Critical couplings of the tail 1/r⁸ with interior r², from Birman–Schwinger traces

In the continuum in three dimensions, H = −∇² − g v(r) (ħ = 1, mass ½), with v(r) = r² for r < 1 and v(r) = 1/r⁸ beyond. Bound states with ℓ = 0 appear at couplings g₁ < g₂ < …. Bound the first two from the sums Tₙ = Σⱼ gⱼ⁻ⁿ, then repeat for ℓ = 1 and for ℓ = 2.

Bounds are rounded outwards (lower ones down, upper ones up). Percentages come from the printed numbers.

At zero energy and r < 1 the radial function is f, with f″ + 2f′/r = −g v f and f(0) = 1, and for r > 1 the decaying radial function is h/r, with h″ = −g v h and h(∞) = 1. They match when the Jost function D(g) = f h + (f′h − f h′), at r = 1, vanishes. In f = Σ(−g)ⁿfₙ and h = Σ(−g)ⁿhₙ, each order multiplies by v and then turns r^p into r^(p+2)/((p + 2)(p + 3)) inside, and r^(−p) into r^(2−p)/((p − 2)(p − 1)) outside. With D = Σ(−g)ⁿdₙ:

f₁ = r⁴/20 and h₁ = 1/(42r⁶), so at r = 1, f₁ = 1/20, f₁′ = 1/5, h₁′ = −1/7
d₁ = 1/4 + 1/6 = 5/12 ≈ 0.4166667
f₂ = r⁸/1440 and h₂ = 1/(6552r¹²), so at r = 1, f₂ = 1/1440, f₂′ = 1/180, h₂′ = −1/546
d₂ = 1/160 + 11/840 + 1/504 = 43/2016 ≈ 0.02132937
f₃ = r¹²/224640 and h₃ = 1/(2240784r¹⁸), so at r = 1, f₃ = 1/224640, f₃′ = 1/18720, h₃′ = −1/124488
d₃ = 1/17280 + 1/4032 + 17/131040 + 1/117936 = 419/943488 ≈ 0.0004440968
d₄ = 4345/860461056

Decimals are shown rounded, and later steps use unrounded values. D is the determinant Π(1 − g/gⱼ) of a positive kernel, so T₁ = d₁, T₂ = d₁T₁ − 2d₂, and so on by Newton's identities:

T₂ = 25/144 − 43/1008 = 11/84 ≈ 0.1309524
T₃ = 55/1008 − 215/24192 + 419/314496 = 11/234 ≈ 0.04700855
T₄ = 55/2808 − 473/169344 + 2095/11321856 − 4345/215115264 = 821/48412 ≈ 0.01695861

Positivity means Tₙ^(−1/n) < g₁ < Tₙ₋₁/Tₙ. By Bonferroni's inequalities, the first zero of D cut off at order n is a lower bound for odd n and an upper one for even n. A validated node count gives 2.7711160 < g₁ < 2.7711161, and brackets give each printed bound's relative error, from the middle of that interval.

n | Tₙ^(−1/n) | Tₙ₋₁/Tₙ | zero at order n
1 | 2.40 (13%) | none | 2.40 (13%)
2 | 2.7633 (0.28%) | 3.19 (15%) | 2.802 (1.1%)
3 | 2.77081 (0.011%) | 2.786 (0.54%) | 2.77017 (0.034%)
4 | 2.771101 (0.00054%) | 2.77196 (0.030%) | 2.771136 (0.00072%)

Four traces also define a 2×2 Ritz problem, (T₁ − gT₂)(T₃ − gT₄) = (T₂ − gT₃)², or g² − (1299207/15653)g + 316407/1423 = 0. Its roots G₁ ≈ 2.77147 and G₂ ≈ 80.229 give g₁ ≤ 2.77147, 2.4 times closer than T₃/T₄, and g₂ ≤ 80.3. Taking G₂⁻⁴ ≈ 2.41×10⁻⁸ out of T₄ gives g₁ ≥ 2.771102, barely above 2.771101. Taking G₁⁻² ≈ 0.13019 out of T₂ gives g₂ ≥ 36.2, which is 12% below the node count's g₂ ≈ 41.353.

For ℓ = 1, the divisors are (p + 2)(p + 5) and (p − 2)(p + 1), and D = f h + (f′h − f h′)/3:
f₁ = r⁴/28 and h₁ = 1/(54r⁶), so at r = 1, f₁ = 1/28, f₁′ = 1/7, h₁′ = −1/9
d₁ = 1/12 + 1/18 = 5/36 ≈ 0.1388889
f₂ = r⁸/2464 and h₂ = 1/(9720r¹²), so at r = 1, f₂ = 1/2464, f₂′ = 1/308, h₂′ = −1/810
d₂ = 1/672 + 13/4536 + 1/1944 = 265/54432 ≈ 0.004868460
f₃ = r¹²/443520 and h₃ = 1/(3674160r¹⁸), so at r = 1, f₃ = 1/443520, f₃′ = 1/36960, h₃′ = −1/204120
d₃ = 1/88704 + 17/399168 + 19/816480 + 1/524880 = 5111/64665216 ≈ 0.00007903786
d₄ = 48505/65182537728
T₂ = 25/1296 − 265/27216 = 65/6804 ≈ 0.009553204
T₃ = 325/244944 − 1325/1959552 + 5111/21555072 = 299/336798 ≈ 0.0008877725
T₄ ≈ 0.000123301735 − 0.000046509389 + 0.000010977480 − 2.976564×10⁻⁶ ≈ 0.00008479326
Then g² − 150.4414g + 23482305/16057 = 0, so 10.4210 ≤ g₁ ≤ 10.447 and, from T₂, 50.6 ≤ g₂ ≤ 140.0.

For ℓ = 2, the divisors are (p + 2)(p + 7) and (p − 2)(p + 3), and D = f h + (f′h − f h′)/5:
f₁ = r⁴/36 and h₁ = 1/(66r⁶), so at r = 1, f₁ = 1/36, f₁′ = 1/9, h₁′ = −1/11
d₁ = 1/20 + 1/30 = 1/12 ≈ 0.08333333
f₂ = r⁸/3744 and h₂ = 1/(13464r¹²), so at r = 1, f₂ = 1/3744, f₂′ = 1/468, h₂′ = −1/1122
d₂ = 1/1440 + 1/792 + 1/3960 = 7/3168 ≈ 0.002209596
f₃ = r¹²/763776 and h₃ = 1/(5574096r¹⁸), so at r = 1, f₃ = 1/763776, f₃′ = 1/63648, h₃′ = −1/309672
d₃ = 1/224640 + 19/1235520 + 7/807840 + 1/1211760 = 739/25204608 ≈ 0.00002932004
d₄ = 35/148801536
T₂ = 1/144 − 7/1584 = 1/396 ≈ 0.002525253
T₃ = 1/4752 − 7/38016 + 739/8401536 = 5/43758 ≈ 0.0001142648
T₄ = 5/525096 − 7/1254528 + 739/302455296 − 35/37200384 = 1085/199273932 ≈ 5.444766×10⁻⁶
Then g² − (576147/2417)g + 54850653/12085 = 0, so 20.702 ≤ g₁ ≤ 20.87 and, from T₂, 66.1 ≤ g₂ ≤ 218.

In these two cases node counts give g₁ ≈ 10.4232 and 20.721, and g₂ ≈ 62.072 and 85.633, so g₂/g₁ goes from 14.9 to 5.96 and 4.13. Bargmann's 1/T₁ now falls short of g₁ by 31% and 42%, and T₂^(−1/2) by 1.8% and 4.0%. Since 20.87 < 36.2, the first ℓ = 2 level binds before the second ℓ = 0 level.